N-representability conditions beyond T1 and T2: 6 electrons in 5 orbitals of the azide ion with its N1–N2 and N2–N3 bonds stretched to 2.00 Å

The azide ion (N₃⁻, SMILES [N-]=[N+]=[N-], with its heavy atoms numbered from the left), with its N1–N2 and N2–N3 bonds stretched from 1.16 to 2.00 Å. It lies along z. We keep 6 electrons in 5 delocalized RHF/6-31G orbitals, named by their main parts, and freeze the other 16. Filled in the mean field: 1 = πx(N1–N2) + πx(N2–N3), 2 = πy(N2–N3), 3 = πx(N1–N2) − πx(N2–N3). Empty: 4 = πx*(N1–N2–N3), 5 = πy*(N1–N2–N3).

H = Σ h_pq E_pq + ½ Σ (pq|rs)(E_pq E_rs − δ_qr E_ps), where E_pq = a_p†a_q + b_p†b_q, and a and b annihilate up and down electrons. Our bounds are for this finite model, defined by these rounded integrals, with h_pq = h_qp, (pq|rs) = (qp|rs) = (rs|pq) and all others zero. All energies are in millihartree.
h11 = −1655, h22 = −1942, h33 = −1650, h44 = −1595, h55 = −1662, h13 = 282, h14 = −36, h25 = −158, h34 = 211
(11|11) = 345, (11|22) = 318, (11|33) = 334, (11|44) = 379, (11|55) = 356, (22|22) = 517, (22|33) = 333, (22|44) = 324, (22|55) = 343, (33|33) = 384, (33|44) = 306, (33|55) = 292, (44|44) = 493, (44|55) = 454, (55|55) = 493
(12|12) = 11, (13|13) = 167, (14|14) = 130, (15|15) = 11, (23|23) = 13, (24|24) = 8, (25|25) = 112, (34|34) = 95, (35|35) = 6, (45|45) = 20
(11|14) = −17, (11|25) = −12, (22|13) = −146, (22|14) = 20, (22|25) = 107, (22|34) = −109, (33|14) = 71, (33|25) = 40, (44|14) = −112, (44|25) = −68, (55|14) = −96, (55|25) = −79
(12|23) = −11, (12|24) = 4, (12|35) = −6, (12|45) = 8, (13|25) = −77, (13|34) = 125, (14|25) = 76, (15|23) = −5, (15|24) = 8, (15|45) = −8, (23|24) = −8, (23|35) = 6, (23|45) = −5, (24|35) = −4, (24|45) = −6, (25|34) = −59

We want a narrow window on the energy E of the lowest singlet. What should we reach for if even the three-index conditions T1 and T2 aren't enough? The variational 2-RDM (two-electron reduced density matrix) lower bound, or bootstrap, is a semidefinite program. Its unknowns are the one- and two-body moments (expectation values), and it minimizes ⟨H⟩ under conditions that the true state meets. The moments that it finds, the minimizer, need not be those of any state. They can be taken real, and averaged over spin rotations and the changes of orbitals' signs that leave H unchanged. We start with the sum rules ⟨N⟩ = 6, ⟨E_pq N⟩ = 6⟨E_pq⟩ and ⟨S²⟩ = 0, and with ⟨O†O⟩ ≥ 0 for every O that removes two electrons (the P condition), adds two (Q) or moves one (G). Once we have added the three-index conditions, we set a target for the gap. At each step we try several further conditions, and keep the cheapest that meets the target, or else the cheapest that gains at least nine tenths as much as the best.

For orbital 1, say, α1 = a1†a1, β1 = b1†b1, α1′ = 1 − α1, n1 = E11, m1 = 2 − n1, S1 is its spin, and z1 and d1 project on zero and double occupation. A configuration lists the number of electrons in each orbital. The upper bound comes from a trial state, here the lowest singlet eigenvector, at −5849.357. Its main configurations, with their weights rounded down, are 22200 48.6%, 21201 12.0%, 21111 9.2%, 20202 8.1%, 22110 3.8%, 02220 3.8%. Numbers are computed in floating point unless they are called proved. Proved bounds are rounded outwards. Unproved energies and gains can be off by 1 in their last digit, as we round them so that they add up. Working uses the printed numbers, an expectation value given without working uses the unrounded moments, and a 0 may be a small number rounded.

P, Q and G give −5858.070, which leaves a gap of 8.713. We show a few of the moments, rounded, in units of 10⁻⁴. We mostly pick ones that differ a lot from the trial state's, or that a test below depends on.
moment | meaning | trial state | minimizer
m2 | holes in πy(N2–N3) | 5502 | 4315
m3 | holes in orbital 3 | 2360 | 3639
z2 | πy(N2–N3) empty | 1378 | 977
S2·S3 | spin correlation of πy(N2–N3) and orbital 3 | 244 | −50
S3·S5 | spin correlation of orbital 3 and πy*(N1–N2–N3) | −348 | −1163
E41 | an electron from orbital 1 to πx*(N1–N2–N3) | 949 | 389
E41E52 | electrons from orbital 1 to πx*(N1–N2–N3) and from πy(N2–N3) to πy*(N1–N2–N3) | −1367 | −2293
Against the trial state, the minimizer changes the terms of H that move no electrons by −14.58. Among the others, it saves most on moving two electrons from orbital 1 and πy(N2–N3) to πx*(N1–N2–N3) and πy*(N1–N2–N3) (−14.06), then an electron from orbital 1 to πx*(N1–N2–N3) (−12.29), then a pair from orbital 1 to πx*(N1–N2–N3) (−8.52).

Erdahl's T1 condition is ⟨O†O + OO†⟩ ≥ 0 for any sum O of products of three annihilators. The three-body terms cancel. T2 is like T1, but for products of a creator followed by two annihilators. The negative eigenvalues of the whole T1 matrix, over spin orbitals, add up to −2847 in those units, with most weight on products of the orbitals 145 (13%), 144 (12%), 245 (11%) and 345 (9%). Those of T2 add up to −14927, led by 3†14 (7%), 1†14 (4%), 2†14 (4%) and 4†14 (4%).

To find the numbered tests, we scan thousands of simple inequalities at the minimizer, and pick a few that it breaks, favouring short ones with a large estimated gain.

(1) This tests the amplitude for moving an electron from orbital 1 to orbital 3 with the T2 operators u = b3†a2a5, v = b1†a2a5 and w = b2†a1a5, writing (u,v) for ⟨u†v + vu†⟩.
(u,u) = ⟨α2β3′α5 + α2′β3α5′⟩ = ⟨α2′ − α2′β3′ − α2′α5 + β3′α5⟩ = 2158 − 561 − 2157 + 625 = 65
(v,v) = ⟨β1′α2α5 + β1α2′α5′⟩ = ⟨α2′ − β1′α2′ + β1′α5 − α2′α5⟩ = 2158 − 413 + 594 − 2157 = 182
(w,w) = ⟨α1β2′α5 + α1′β2α5′⟩ = ⟨α1′ − α1′β2′ − α1′α5 + β2′α5⟩ = 1244 − 413 − 599 + 1298 = 1530
(u,v) = ⟨b3†b1α2′ − b3†b1α5⟩ = 50 − (−120) = 170
(u,w) = ⟨−a1†b3†b2a2⟩ = 29
(v,w) = ⟨−a2†b2†b1a1⟩ = −119
For O = 10u − 7v − w, (O,O) = 100(65) + 49(182) + 1530 − 140(170) − 20(29) + 14(−119) = −9098, which is impossible. The trial state gives 12172.

(2) X = n5 − m2, the electrons in πy(N2–N3) and πy*(N1–N2–N3) less 2, takes integer values, so X² ≥ X.
⟨X⟩ = ⟨n5 − m2⟩ = 6206 − 4315 = 1891
⟨X²⟩ = ⟨m2 + n5 + 2 z2 + 2 d5 − 2 m2n5⟩ = 4315 + 6206 + 2(977) + 2(1518) − 2(6910) = 1691
⟨½X(X − 1)⟩ = ½(1691) − ½(1891) = −100, which is impossible. The trial state gives 9.

T2′ extends T2 by letting each of its two squares add its own single annihilators, on any of the same orbitals, to O.
Adding all of T1, which costs 875, leaves 4.995. Adding all of T2′ as well, which costs 10455, leaves 1.345.

Step 1. Together they give −5850.702, which leaves a gap of 1.345. We set a target of 0.05.
moment | meaning | trial state | minimizer
m3 | holes in orbital 3 | 2360 | 3083
m3n5 | holes in orbital 3 times electrons in πy*(N1–N2–N3) | 2210 | 3104
S3·S5 | spin correlation of orbital 3 and πy*(N1–N2–N3) | −348 | −845
E41 | an electron from orbital 1 to πx*(N1–N2–N3) | 949 | 862
E41E52 | electrons from orbital 1 to πx*(N1–N2–N3) and from πy(N2–N3) to πy*(N1–N2–N3) | −1367 | −1657
Against the trial state, the minimizer changes the terms of H that move no electrons by −12.89. Among the others, it saves most on moving an electron from orbital 1 to πx*(N1–N2–N3) (−6.46), then two electrons from orbital 1 and πy(N2–N3) to πx*(N1–N2–N3) and πy*(N1–N2–N3) (−4.36).

We can ask that a few orbitals have a positive reduced density matrix, with only the electron numbers and spins that the other orbitals can complete. Its higher moments are new unknowns, shared with any other condition on those orbitals.
A condition's cost is its number of Lagrange multipliers: one for an equation or inequality, and r(r + 1)/2 for each spin block with r rows, which makes 1000 for P, Q and G. Its least eigenvalue is that of its matrix at the current minimizer, in the moments' units, with a row for each distinct product of operators. Its gain is the rise in the bound when we add it and solve again. A density matrix has a row for each allowed state. Higher moments are chosen to make the least eigenvalue as large as possible, even where kept conditions share them.
To search for good orbitals for a type and size of condition, we find its least eigenvalue on up to 20 sets, and try those where it is lowest.
condition | cost | least eigenvalue | gain
density matrix of {1,3,4} | 91 | −3.9 | 0.279
density matrix of {1,2,3,4} | 475 | −2.9 | 0.422
density matrix of {1,2,4,5} | 475 | −2.0 | 0.873
density matrix of {1,3,4,5} | 475 | −3.0 | 0.428
density matrices of all triples | 910 | −3.9 | 0.285
We keep the density matrix of {1,2,4,5}, and the gap falls to 0.472.

Step 2.
moment | meaning | trial state | minimizer
m3 | holes in orbital 3 | 2360 | 2903
m3n5 | holes in orbital 3 times electrons in πy*(N1–N2–N3) | 2210 | 2874
S3·S5 | spin correlation of orbital 3 and πy*(N1–N2–N3) | −348 | −701
E41 | an electron from orbital 1 to πx*(N1–N2–N3) | 949 | 871
E31E52 | electrons from orbital 1 to orbital 3 and from πy(N2–N3) to πy*(N1–N2–N3) | 49 | 131

The Brillouin conditions are ⟨[H, E_pq]⟩ = 0, which holds in any eigenstate.
condition | cost | least eigenvalue | gain
Brillouin conditions | 10 | – | 0.011
density matrix of {1,3,4} | 91 | −1.2 | 0.088
density matrix of {1,2,3,4} | 475 | −1.0 | 0.337
density matrix of {1,3,4,5} | 475 | −1.1 | 0.319
density matrix of {2,3,4,5} | 475 | −0.24 | 0.119
We keep the density matrix of {1,2,3,4}, and the gap falls to 0.135.

Step 3. The unit is now 10⁻⁵.
moment | meaning | trial state | minimizer
m3 | holes in orbital 3 | 23602 | 25820
S3·S5 | spin correlation of orbital 3 and πy*(N1–N2–N3) | −3475 | −4843
S4·S5 | spin correlation of πx*(N1–N2–N3) and πy*(N1–N2–N3) | 134 | −134
E41 | an electron from orbital 1 to πx*(N1–N2–N3) | 9486 | 9178
E41² | a pair from orbital 1 to πx*(N1–N2–N3) | −38441 | −38731

condition | cost | least eigenvalue | gain
density matrix of {2,3,5} | 91 | 7.3 | 0.000
density matrix of {1,2,3,5} | 475 | 0.83 | 0.023
density matrix of {1,3,4,5} | 475 | −0.11 | 0.013
density matrix of {2,3,4,5} | 475 | −0.28 | 0.055
The last addition has cut the gain of the density matrix of {1,3,4,5} from 0.319 to 0.013. We keep the density matrix of {2,3,4,5}, and the gap falls to 0.080.

Step 4.
moment | meaning | trial state | minimizer
m3 | holes in orbital 3 | 23602 | 24900
S3·S5 | spin correlation of orbital 3 and πy*(N1–N2–N3) | −3475 | −4296
S4·S5 | spin correlation of πx*(N1–N2–N3) and πy*(N1–N2–N3) | 134 | −26
E41 | an electron from orbital 1 to πx*(N1–N2–N3) | 9486 | 9302
E41E52 | electrons from orbital 1 to πx*(N1–N2–N3) and from πy(N2–N3) to πy*(N1–N2–N3) | −13669 | −13948
Against the trial state, the minimizer changes the terms of H that move no electrons by −1.917. Among the others, it saves most on moving an electron from orbital 1 to πx*(N1–N2–N3) (−0.618), then two electrons from orbital 1 and πy(N2–N3) to πx*(N1–N2–N3) and πy*(N1–N2–N3) (−0.399), then two electrons from πy(N2–N3) and πx*(N1–N2–N3) to orbital 3 and πy*(N1–N2–N3) (−0.328).

condition | cost | least eigenvalue | gain
density matrix of {1,3,5} | 91 | 13 | 0.000
density matrix of {1,2,3,5} | 475 | 1.3 | 0.015
density matrix of {1,3,4,5} | 475 | −0.09 | 0.023
The last addition has raised the gain of the density matrix of {1,3,4,5} from 0.013 to 0.023. We keep the density matrix of {1,3,4,5}, and the gap falls to 0.057.

We stop here, at our limit of four steps.

These four additions cost 1900, and fall short of the target. Leaving out each addition in turn would lose 0.611, 0.020, 0.065 and 0.023. With our additions but without T2′, the gap would be 0.197.

For the conditions that we kept, the Lagrange multipliers write H as a constant plus terms with nonnegative expectation values (a sum-of-squares certificate, too long to print). Rounding them and the trial state, checking in exact arithmetic and rounding the result outwards proves −5849.415 ≤ E ≤ −5849.357.
Evaluating the certificate in the trial state shows where the remaining gap is, rounded so as to add up: 0.006 in Q, 0.003 in all of T1, 0.040 in all of T2′, 0.003 in the density matrix of {1,2,4,5}, 0.002 in the density matrix of {1,2,3,4}, 0.002 in the density matrix of {2,3,4,5} and 0.001 in the density matrix of {1,3,4,5}. The other conditions have under 0.001 each.